A two-dimensional exciton moving across a magnetic field

An electron and a hole with mass ratio m_h/m_e = 1 have pseudomomentum K = 30 across a field B = 10, which puts their guiding centres K/B = 3 apart. In units with reduced mass and Coulomb coupling 1, their relative motion has H = ½p² + 12.5(x − 3)² + 12.5y² − 1/r. Enclose E, the lowest level with even parity under y → −y, in the 2D continuum.

Bounds, including intermediate ones, are rounded outwards (lower ones down, upper ones up). Gaps and percentages come from the printed numbers.

Expanded, H = H₀ − 1/r with H₀ = ½p² + 12.5r² − 75x + 112.5. Its normal modes have Ω = 5 along x; Ω = 5 along y. So its spectrum in the sector starts at E₀ = 5.

Dropping the harmonic terms leaves the Coulomb level n = 1/2, so E ≥ −2. Giving 0.335p² to the attraction puts its level n = 1/2 at −2/0.67. Then H₀ − 0.335p² starts at 5·√0.33 ≥ 2.8722. Together, E ≥ −0.1129. From above, the trial function e^(−λr) with n, abs(m) = 1/2, 0 has ⟨H⟩ = 0.5λ² − 2λ + 112.5 + 18.75/λ², and λ = 3.2 gives E ≤ 113.0511.

To prove E ≥ ε, show that H − ε has no negative eigenvalue. For a share t of the kinetic energy, write H − ε = [t(p² + λ²)/2 − 1/r] + W. The bracket is diagonal in the Sturmians, which are Coulomb functions with the common exponent λ and ⟨1/r⟩ = 1. Its entries are tλn − 1, with n = radial nodes + |m| + ½, so only the first few are negative. If W ≥ 0, then W ≥ WP(PWP)⁻¹PW for any projector P (Aronszajn), and with P on a few Sturmians that leaves a finite matrix. For one function φ, with w = ⟨s, Wφ⟩ on each Sturmian s, the determinant changes sign, so that one negative eigenvalue is lifted, if ⟨φ, Wφ⟩ + Σw²/(tλn − 1) < 0. Sturmians left out of a table have w = 0.

Take t = 0.35, λ = 3 and ε = 2.4. Then H₀ − 0.175p² starts at 5·√0.65 ≥ 4.0311. That is at least ε + tλ²/2 = 3.975, so W ≥ 0. For the single Sturmian φ with n, abs(m) = 1/2, 0,
  Wφ = [0.975/r + 105.6 + 12.5r² − 75x]φ.
The table has each operator's element between s and φ at λ = 1. By scaling, w is their sum with the weights 105.6/3 = 35.2, 12.5/3³ ≈ 0.46296 and −75/3² ≈ −8.3333, plus 0.975 for s = φ.
s (n, abs(m)) | overlap | r² | x | w | tλn − 1 | w²/(tλn − 1)
1/2, 0 | 1/2 | 3/4 | 0 | 18.92 | −0.475 | −753.6
3/2, 0 | −1/2 | −9/4 | 0 | −18.64 | 0.575 | 604.3
3/2, 1 | 0 | 0 | 3/4 | −6.250 | 0.575 | 67.93
5/2, 0 | 0 | 9/4 | 0 | 1.042 | 1.625 | 0.6682
5/2, 1 | 0 | 0 | −√3/4 | 3.608 | 1.625 | 8.011
7/2, 0 | 0 | −3/4 | 0 | −0.3472 | 2.675 | 0.045
The last column and ⟨φ, Wφ⟩ = 18.92 add up to −54 < 0. That lifts the bracket's only negative entry, so E ≥ 2.4.

Now P takes all Sturmians with n ≤ N. The upper bound is Rayleigh–Ritz's in the same shells, with its own λ, and both are checked in interval arithmetic.
N | functions | λ | t | lower | upper | gap/binding | seconds, given λ
1/2 | 1 | 2.9 | 0.36 | 2.4 | 114 | 330 | 0.01
3/2 | 3 | 3 | 0.23 | 3.3 | 67 | 190 | 0.01
5/2 | 6 | 4 | 0.11 | 3.8 | 39 | 100 | 0.01
9/2 | 15 | 4 | 0.059 | 4.3 | 19 | 44 | 0.01
13/2 | 28 | 4 | 0.041 | 4.56 | 11.0 | 19 | 0.01
19/2 | 55 | 4 | 0.0336 | 4.64 | 6.8 | 6.4 | 0.03
27/2 | 105 | 5 | 0.0226 | 4.660 | 5.06 | 1.2 | 0.05
39/2 | 210 | 6 | 0.0164 | 4.6636 | 4.680 | 0.049 | 0.2
55/2 | 406 | 8 | 0.009723 | 4.6644971 | 4.664549 | 1.5e-4 | 1
71/2 | 666 | 15 | 0.002918 | 4.664424 | 4.6645061 | 2.4e-4 | 4
λ and t are only roughly tuned in each row, so a row can do worse than an earlier bound. The binding energy obeys 0.3354939 ≤ E₀ − E ≤ 0.3355029, and relative gaps use its lower end. The earlier lower bounds fall short of the best upper one by 1990% (free atom), 1420% (shared kinetic energy) and 675% (one-function projection).

Keeping only the lowest angular momenta, at N = 39/2 and the same λ, with t searched afresh:
max abs(m) | its weight in ψ at N = 71/2 (uncertified) | lower | upper
0 | 0.0847 | 2.5 | 113
1 | 0.1656 | 3.6 | 59
2 | 0.1546 | 4.0 | 31
3 | 0.1380 | 4.2 | 19
4 | 0.1177 | 4.36 | 13.1

The best Ritz function's moments (uncertified), with the first trial's in brackets, are ⟨1/r⟩ ≈ 0.336 (6.40), ⟨x²⟩ ≈ 9.07 (0.0732), ⟨y²⟩ ≈ 0.0999 (0.0732) and ⟨x⟩ ≈ 3.00 (0).

Varying K/B, which leaves E₀ the same:
K/B | binding at least | at most
0.3 | 4.15895 | 4.15925
1.8 | 0.56707 | 0.56708
3 | 0.33549 | 0.33551

The sector's lowest level of H + gx is concave in g, and its slope is the mean ⟨x⟩. So the chords between lower bounds at ±g and E ≤ 4.6645061 enclose that mean.
g | lower at g | lower at −g | mean ≥ | ≤
20 | 56.5395715 | −63.2645040 | 2.59 | 3.40
2 | 10.5751093 | −1.4071000 | 2.955 | 3.036
0.2 | 5.2627046 | 4.0645446 | 2.9909 | 2.9999
The exciton's velocity is dE/dK = 2.5·(3 − ⟨x⟩), so 0.000 ≤ dE/dK ≤ 0.023, against 7.5 without the field.